Hydrogen in a spherical cavity with a screening cloud: hypervirial bounds

In atomic units, H = −½∇² − 1/r + 0.375 − 0.0078125r² acts in the 3D continuum region r < 4, with ψ = 0 at r = 4. The terms after the first two are the potential of a uniform cloud of charge −1 that fills the ball. Use moments of the density to locate E, the second level with ℓ = 0, and its force on the wall at r = R = 4, meaning −∂E/∂R at fixed potential. Levels are counted within that sector.

Bounds, including intermediate ones, are rounded outwards (lower ones down, upper ones up). Gaps come from the printed numbers.

With r = 4x and e = 32E, u = r × (radial function) obeys −u″ + Qu = eu, where Q = −8/x + 12 − 4x². Let ∫u² dx = 1 and w = u′(1)². For g(0) = 0, the commutator with g∂ + ∂g gives ⟨Dg⟩ = g(1)w, where Dg = ½g‴ + 2(e − Q)g′ − Q′g. So
  g = x: w = 2e + 8⟨1/x⟩ − 24 + 16⟨x²⟩
  g = x²: w = 4e⟨x⟩ + 24 − 48⟨x⟩ + 24⟨x³⟩
  g = x³: w = 6e⟨x²⟩ + 3 + 40⟨x⟩ − 72⟨x²⟩ + 32⟨x⁴⟩
  g = x⁴: w = 8e⟨x³⟩ + 12⟨x⟩ + 56⟨x²⟩ − 96⟨x³⟩ + 40⟨x⁵⟩
  g = x⁵: w = 10e⟨x⁴⟩ + 30⟨x²⟩ + 72⟨x³⟩ − 120⟨x⁴⟩ + 48⟨x⁶⟩
  g = x⁶: w = 12e⟨x⁵⟩ + 60⟨x³⟩ + 88⟨x⁴⟩ − 144⟨x⁵⟩ + 56⟨x⁷⟩
  g = x⁷: w = 14e⟨x⁶⟩ + 105⟨x⁴⟩ + 104⟨x⁵⟩ − 168⟨x⁶⟩ + 64⟨x⁸⟩
  g = x⁸: w = 16e⟨x⁷⟩ + 168⟨x⁵⟩ + 120⟨x⁶⟩ − 192⟨x⁷⟩ + 72⟨x⁹⟩
If Dg > 0 inside and g(1) ≤ 0, the two sides have opposite signs, so no level has that e. Dg is linear in e, so checking two energies excludes all between. The windows below are placed knowing the levels, from local-energy bounds.

g = x − 42x² + 268x³ − 743x⁴ + 1131x⁵ − 999x⁶ + 482x⁷ − 98x⁸ has g(1) = 0 and
  x·Dg = e(2x − 168x² + 1608x³ − 5944x⁴ + 11310x⁵ − 11988x⁶ + 6748x⁷ − 1568x⁸) + 8 − 228x + 3820x² − 26958x³ + 91812x⁴ − 164446x⁵ + 147800x⁶ − 38448x⁷ − 37128x⁸ + 30848x⁹ − 7056x¹⁰.
At e = 4 that is 8 − 220x + 3148x² − 20526x³ + 68036x⁴ − 119206x⁵ + 99848x⁶ − 11456x⁷ − 43400x⁸ + 30848x⁹ − 7056x¹⁰, which stays above 0.069 on 0 < x < 1, coming closest near x = 0.36.
At e = 7 that is 8 − 214x + 2644x² − 15702x³ + 50204x⁴ − 85276x⁵ + 63884x⁶ + 8788x⁷ − 48104x⁸ + 30848x⁹ − 7056x¹⁰, which stays above 1 on 0 < x < 1, coming closest near x = 0.66.
This excludes 4 ≤ e ≤ 7.

g = x − 27x² + 150x³ − 337x⁴ + 366x⁵ − 193x⁶ + 40x⁷ has g(1) = 0 and
  x·Dg = e(2x − 108x² + 900x³ − 2696x⁴ + 3660x⁵ − 2316x⁶ + 560x⁷) + 8 − 222x + 3252x² − 18676x³ + 46476x⁴ − 51904x⁵ + 18472x⁶ + 10848x⁷ − 10808x⁸ + 2560x⁹.
At e = 11 that is 8 − 200x + 2064x² − 8776x³ + 16820x⁴ − 11644x⁵ − 7004x⁶ + 17008x⁷ − 10808x⁸ + 2560x⁹, which stays above 0.26 on 0 < x < 1, coming closest near x = 0.46.
At e = 16 that is 8 − 190x + 1524x² − 4276x³ + 3340x⁴ + 6656x⁵ − 18584x⁶ + 19808x⁷ − 10808x⁸ + 2560x⁹, which stays above 0.34 on 0 < x < 1, coming closest near x = 0.10.
This excludes 11 ≤ e ≤ 16.

g = −36x² + 436x³ − 2031x⁴ + 4824x⁵ − 6403x⁶ + 4799x⁷ − 1894x⁸ + 305x⁹ has g(1) = 0 and
  x·Dg = e(−144x² + 2616x³ − 16248x⁴ + 48240x⁵ − 76836x⁶ + 67186x⁷ − 30304x⁸ + 5490x⁹) + 444x − 5204x² − 408x³ + 157260x⁴ − 624497x⁵ + 1021696x⁶ − 725100x⁷ + 46560x⁸ + 241256x⁹ − 136368x¹⁰ + 24400x¹¹.
At e = 38 that is 444x − 10676x² + 99000x³ − 460164x⁴ + 1208623x⁵ − 1898072x⁶ + 1827968x⁷ − 1104992x⁸ + 449876x⁹ − 136368x¹⁰ + 24400x¹¹, which stays above 0.56x on 0 < x < 1, coming closest near x = 0.77.
At e = 39 that is 444x − 10820x² + 101616x³ − 476412x⁴ + 1256863x⁵ − 1974908x⁶ + 1895154x⁷ − 1135296x⁸ + 455366x⁹ − 136368x¹⁰ + 24400x¹¹, which stays above 0.97x on 0 < x < 1, coming closest near x = 0.78.
This excludes 38 ≤ e ≤ 39.

Local-energy bounds show that the second level is the only one between e = 16 and 38, with the next Δ ≈ 46.5 higher. For each degree of g, linear programs extend chains of excluded windows inwards from those two values until the steps become small, each aimed part of the way to the known level and checked exactly. On what is left, any g with g(1) = 1 puts w between the extremes of Dg.
degree | new windows | e ≥ | e ≤ | gap/Δ | w ≥ | w ≤ | seconds
4 | 0 | 16 | 38 | 0.47 | 37 | 91 | 0.07
6 | 0 | 16 | 38 | 0.47 | 38 | 87 | 0.07
8 | 13 | 20 | 33 | 0.28 | 48 | 73 | 0.3
10 | 33 | 23.2 | 25.4 | 0.047 | 54.2 | 58.6 | 1
12 | 16 | 23.5 | 24.8 | 0.028 | 54.7 | 57.4 | 0.7
14 | 9 | 23.55 | 24.53 | 0.021 | 54.7 | 56.9 | 0.6
16 | 2 | 23.57 | 24.51 | 0.020 | 54.8 | 56.9 | 0.4
The best of these give 0.736 ≤ E ≤ 0.766, and the force w/(2R³) = w/128 lies between 0.428 and 0.445.

The eigenfunction has e ≈ 24.04, ⟨1/x⟩ ≈ 3.262, ⟨x⟩ ≈ 0.5362 and ⟨x²⟩ ≈ 0.3530 (uncertified), so the first relation reads w ≈ 48.08 + 26.10 − 24.00 + 5.65 ≈ 55.8.